A particle in a polyiamond of 36 triangles

·· ·· ▲A ▼B ▲C ▼D ▲E ▼F ·· ·· ▲G ··
·· ·· ·· ▲H ▼I ▲J ▼K ▲L ▼M ▲N ▼O ▲P
▲Q ▼R ▲S ▼T ▲U ▼V ▲W ▼X ▲Y ▼Z ▲a ··
▼b ·· ▼c ▲d ▼e ▲f ▼g ·· ▼h ·· ▼i ··
·· ·· ·· ▼j ·· ·· ·· ·· ·· ·· ·· ··

These equilateral triangles of side 1 are joined along their common edges. Bound the lowest eigenvalue λ₁ of the continuum −∇² with hard walls. Which corners limit the accuracy?

Bounds are rounded outwards (lower ones down, upper ones up), and the tabulated levels μ are rounded down. Gaps come from the printed bounds.

The area is 9√3, so Faber–Krahn gives λ₁ ≥ 1.165. Along the three lattice directions, chord lengths ℓ are at most (6, 5, 4) in V; (5, 5, 4) in J and K; (5, 4, 4) in I. Each chord costs at least π²/ℓ², |∇ψ|² is 2/3 of the three squared derivatives' sum, and no triangle, listed or not, has a smaller Σ1/ℓ² than the first, so λ₁ ≥ (2π²/3)(1/36 + 1/25 + 1/16) ≥ 0.8571.

Crouzeix–Raviart functions are linear on each triangle and match only at edge midpoints. Their lowest level μ obeys μu = 16u − 4s, where s sums u over the other edges of an edge's two triangles. By Collatz–Wielandt, the largest s/u for any positive u on the 41 inner edges bounds μ from below:

edge | u | s | s/u ≤
AB | 7 | 24 | 3.429
BC | 24 | 7 + 30 + 49 = 86 | 3.584
CD | 30 | 24 + 49 + 32 = 105 | 3.500
CI | 49 | 24 + 30 + 46 + 74 = 174 | 3.552
DE | 32 | 30 + 26 + 59 = 115 | 3.594
EF | 26 | 32 + 59 = 91 | 3.500
EK | 59 | 32 + 26 + 82 + 72 = 212 | 3.594
GO | 9 | 22 + 9 = 31 | 3.445
HI | 46 | 49 + 42 + 74 = 165 | 3.587
HT | 42 | 46 + 41 + 62 = 149 | 3.548
IJ | 74 | 49 + 46 + 82 + 89 = 266 | 3.595
JK | 82 | 59 + 74 + 89 + 72 = 294 | 3.586
JV | 89 | 74 + 82 + 81 + 81 = 318 | 3.574
KL | 72 | 59 + 82 + 48 + 70 = 259 | 3.598
LM | 48 | 72 + 70 + 29 = 171 | 3.563
LX | 70 | 72 + 48 + 72 + 58 = 250 | 3.572
MN | 29 | 48 + 22 + 32 = 102 | 3.518
NO | 22 | 9 + 29 + 32 + 9 = 79 | 3.591
NZ | 32 | 29 + 22 + 39 + 22 = 112 | 3.500
OP | 9 | 9 + 22 = 31 | 3.445
QR | 7 | 2 + 20 = 22 | 3.143
Qb | 2 | 7 | 3.500
RS | 20 | 7 + 41 + 23 = 71 | 3.550
ST | 41 | 42 + 20 + 23 + 62 = 147 | 3.586
Sc | 23 | 20 + 41 + 21 = 82 | 3.566
TU | 62 | 42 + 41 + 81 + 59 = 223 | 3.597
UV | 81 | 89 + 62 + 59 + 81 = 291 | 3.593
Ue | 59 | 62 + 81 + 36 + 33 = 212 | 3.594
VW | 81 | 89 + 81 + 72 + 49 = 291 | 3.593
WX | 72 | 70 + 81 + 49 + 58 = 258 | 3.584
Wg | 49 | 81 + 72 + 23 = 176 | 3.592
XY | 58 | 70 + 72 + 39 + 27 = 208 | 3.587
YZ | 39 | 32 + 58 + 27 + 22 = 139 | 3.565
Yh | 27 | 58 + 39 = 97 | 3.593
Za | 22 | 32 + 39 + 7 = 78 | 3.546
ai | 7 | 22 | 3.143
cd | 21 | 23 + 36 + 16 = 75 | 3.572
de | 36 | 59 + 21 + 16 + 33 = 129 | 3.584
dj | 16 | 21 + 36 = 57 | 3.563
ef | 33 | 59 + 36 + 23 = 118 | 3.576
fg | 23 | 49 + 33 = 82 | 3.566

So μ ≥ 16 − 4×259/72 = 29/18, from KL. Liu's bound 1/λ₁ ≤ 1/μ + (0.1893h)² allows for what such functions miss on triangles of side h. With h = 1 it gives λ₁ ≥ 1.523. From above, take a continuous piecewise linear ψ with these values on the lattice with h = 1/2, where dots lie on the wall:

             ·   ·   ·   ·   ·   ·   ·       ·
           ·   1   3   6   6   3   ·       ·   ·
         ·   ·   ·   9  12   9   ·   ·   ·   0   ·
               ·  10  16  17  12   7   4   1   0   ·
     ·   ·   ·  10  17  20  17  12   7   3   ·   ·   ·
   ·   1   3   8  15  19  18  12   7   4   1   ·
 ·   0   ·   5  11  14  14  10   ·   2   ·   0   ·
   ·   ·   ·   5   8   8   6   ·   ·   ·   ·   ·
     ·       ·   2   ·   ·   ·       ·       ·
               ·   ·
                 ·

With Σψ² = 4561 and Σψψ′ = 11893 over neighbouring pairs, λ₁ ≤ 32(13683 − 11893)/(13683 + 11893) ≤ 2.240. On finer meshes, the same two methods give:

h | edges | μ | lower | upper | gap/upper | time
1/2 | 190 | 1.8825 | 1.851 | 2.227 | 17% | 10 ms
1/4 | 812 | 1.9679 | 1.959 | 2.099 | 6.7% | 20 ms
1/8 | 3352 | 2.0027 | 2.000 | 2.055 | 2.7% | 50 ms
1/16 | 13616 | 2.017 | 2.016 | 2.039 | 1.1% | 0.7 s (also bounding λ₂ to λ₅)

The finest mesh also proves λ₂ ≥ ρ = 3.95. For a normalized trial state u of energy Λ < ρ and a field σ with div σ = −Λu, let η² = ∫|σ − ∇u|². Lehmann–Goerisch gives 1/λ₁ ≤ 1/Λ + ρη²/(Λ²(ρ − Λ)).

degree | triangles | η² | lower | upper Λ | gap/upper | time
2 | 144 | 0.041 | 1.974 | 2.057 | 4.0% | 20 ms
4 | 144 | 0.011 | 2.012 | 2.035 | 1.1% | 30 ms
2 | 332, graded | 0.0056 | 2.020 | 2.0324 | 0.61% | 20 ms
4 | 520, graded | 5.0×10⁻⁵ | 2.02739 | 2.02750 | 0.0054% | 80 ms

At a corner of angle θ, ψ grows as r to the power 180°/θ. With degree 4 and no grading, the small triangles that touch singular corners hold these shares of η²:

corner shared by | angle | exponent | share
EFKLM | 300° | 3/5 | 35.6%
WXYgh | 300° | 3/5 | 34.7%
ABCHI | 300° | 3/5 | 15.4%
YZahi | 300° | 3/5 | 3.4%
HRST | 240° | 3/4 | 3.3%
defj | 240° | 3/4 | 2.5%
NOPZa | 300° | 3/5 | 2.4%
QRSbc | 300° | 3/5 | 2.0%
the other six together | – | – | 0.4%

The rest of the mesh holds 0.3%.